Replacing the long-range repulsion in a C₁₂H₁₀ hydrocarbon with two squares by a short-range lower bound

The molecule is C₁₂H₁₀, with the SMILES C=CC(=C)C=C1C=C2C1=CC2=C. Its 12 carbons, numbered in that order, have one π orbital each, and the 13 bonds are 1–2–3–4, 5–6–…–12, 3–5, 6–9 and 8–11. The Hamiltonian is H = −Σ tᵢⱼhᵢⱼ + U Σ nᵢ↑nᵢ↓ + Σ Vᵢⱼ(nᵢ − 1)(nⱼ − 1), where hᵢⱼ = Σσ (c†ᵢσ cⱼσ + h.c.) hops along a bond. The hopping tᵢⱼ is 2.6 eV on 1–2, 3–4, 5–6, 7–8, 9–10 and 11–12, and 2.2 eV on the other bonds, with U = 11.13 eV. The geometry is idealized as flat, with bonds of 1.4 Å, regular rings, radial bonds from the rings and 120° angles in the chains; 1–2–3–5, 2–3–5–6 and 3–5–6–9 are trans. The last sum has each pair of atoms once. At r Å apart, Vᵢⱼ is the Mataga–Nishimoto form U/(1 + Ur/14.4) rounded to 0.01 eV, which at the shortest distances gives 5.35 eV at 1.40 Å, 4.40 eV at 1.98 Å and 3.87 eV at 2.425 Å.

E₀ is the lowest energy of this finite Pariser–Parr–Pople model with 12 π electrons. How much of the repulsion can a short-range model keep, while staying below it as an operator?

Bounds are rounded outwards (lower ones down, upper ones up), and the uniform repulsion W is rounded down. Errors come from the printed numbers.

Up to one-body terms the repulsion is ½Σᵢⱼ Vᵢⱼnᵢnⱼ, with Vᵢᵢ = U. Some of its rows are:
atom 1: 11.13, 5.35, 3.87, 3.52, 2.88, 2.34, 2.16, 1.82, 1.92, 1.62, 1.56, 1.37
atom 2: 5.35, 11.13, 5.35, 3.87, 3.87, 2.88, 2.49, 2.09, 2.29, 1.89, 1.77, 1.52
atom 3: 3.87, 5.35, 11.13, 5.35, 5.35, 3.87, 3.28, 2.59, 2.83, 2.22, 2.11, 1.77
atom 4: 3.52, 3.87, 5.35, 11.13, 3.87, 3.52, 3.53, 2.64, 2.64, 2.10, 2.11, 1.80
atom 5: 2.88, 3.87, 5.35, 3.87, 11.13, 5.35, 3.71, 3.08, 3.71, 2.76, 2.49, 2.01
atom 6: 2.34, 2.88, 3.87, 3.52, 5.35, 11.13, 5.35, 4.40, 5.35, 3.52, 3.25, 2.49

Put xᵢ = nᵢ − 1, so that Σxᵢ = 0; all eigenvalues below are on such neutral vectors. If V − W is positive semidefinite on them, dropping ½x·(V − W)x can only lower the energy. This is Onsager's argument, and it leaves the repulsion W and a one-body potential. The simpler model's ground state, tried in the full H, also gives an upper bound. A uniform on-site W can be as large as V's least eigenvalue, 4.472 eV, whose charge pattern is (0.02, −0.04, 0.14, −0.03, −0.22, 0.43, −0.32, 0.44, −0.45, 0.30, −0.37, 0.11). With W = 4.47 eV, the dropped term's mean in H's numerical ground state is spread over V's eigenvectors as follows.

eigenvalue v | ⟨x²⟩ along it | ½(v − 4.47)⟨x²⟩
4.472 | 0.5426 | 0.001
4.739 | 0.5220 | 0.070
5.020 | 0.4515 | 0.124
5.559 | 0.4644 | 0.253
5.623 | 0.4473 | 0.258
6.288 | 0.4050 | 0.368
7.339 | 0.1926 | 0.276
8.087 | 0.2001 | 0.362
8.432 | 0.1319 | 0.261
11.472 | 0.1036 | 0.363
18.598 | 0.0376 | 0.266

A small semidefinite program then chooses, for each of three ranges, a W that is positive semidefinite on neutral vectors and makes that mean nearly least, and V − W ⪰ 0 is checked exactly after rounding. The longest-ranged W is not shown. The table has each entry where some W isn't 0.

atom or pair | V | W on-site | W up to one bond
1 | 11.13 | 5.89 | 7.14
2 | 11.13 | 4.81 | 6.18
3 | 11.13 | 3.62 | 6.25
4 | 11.13 | 6.14 | 6.72
5 | 11.13 | 5.56 | 5.72
6 | 11.13 | 3.81 | 5.58
7 | 11.13 | 4.98 | 5.96
8 | 11.13 | 4.71 | 5.61
9 | 11.13 | 3.94 | 5.49
10 | 11.13 | 5.93 | 6.50
11 | 11.13 | 3.10 | 5.50
12 | 11.13 | 7.61 | 7.00
1–2 | 5.35 | 0 | 1.14
2–3 | 5.35 | 0 | 0.86
3–4 | 5.35 | 0 | 0.98
3–5 | 5.35 | 0 | 0.82
5–6 | 5.35 | 0 | 0.49
6–7 | 5.35 | 0 | 0.67
6–9 | 5.35 | 0 | 0.51
7–8 | 5.35 | 0 | 0.56
8–9 | 5.35 | 0 | 0.25
8–11 | 5.35 | 0 | 0.54
9–10 | 5.35 | 0 | 0.74
10–11 | 5.35 | 0 | 0.53
11–12 | 5.35 | 0 | 0.72

Each interacting model's energy is certified by Barta's inequality in Lieb's cone of spin-reflection-positive states, in about 5.0 s. The best determinant found, which breaks spin symmetry with |n↑ − n↓| up to 0.67, gives −19.752 eV, which is 2.943 eV above the last row's upper bound. Errors are measured from that bound, as shares of this correlation energy.

W | largest eigenvalue of V − W | dropped term's mean in H's state | Σ⟨nᵢ↑nᵢ↓⟩ in the simpler model | E₀ ≥ | E₀ ≤ | lower bound's error
none (Hartree) | 18.60 | 10.421 | 3.00 | −36.924 | −18.579 | 483%
uniform on-site | 14.13 | 2.602 | 2.06 | −25.637 | −22.287 | 100%
on-site | 13.72 | 1.824 | 1.95 | −24.749 | −22.414 | 70%
up to one bond | 10.89 | 0.944 | 1.86 | −23.713 | −22.609 | 35%
up to two bonds | 7.04 | 0.346 | 1.79 | −23.055 | −22.681 | 12%
all of V | 0.00 | 0.000 | 1.75 | −22.696 | −22.695 | –

Cutting V off in the fluctuations x, while keeping the one-body potential, isn't safe. Taking U alone or U and the bonds' Vᵢⱼ as W leaves least eigenvalues of −6.66 and −8.54 eV in V − W, and gives energies of about −15.723 and −23.683 eV, the first of which is above E₀.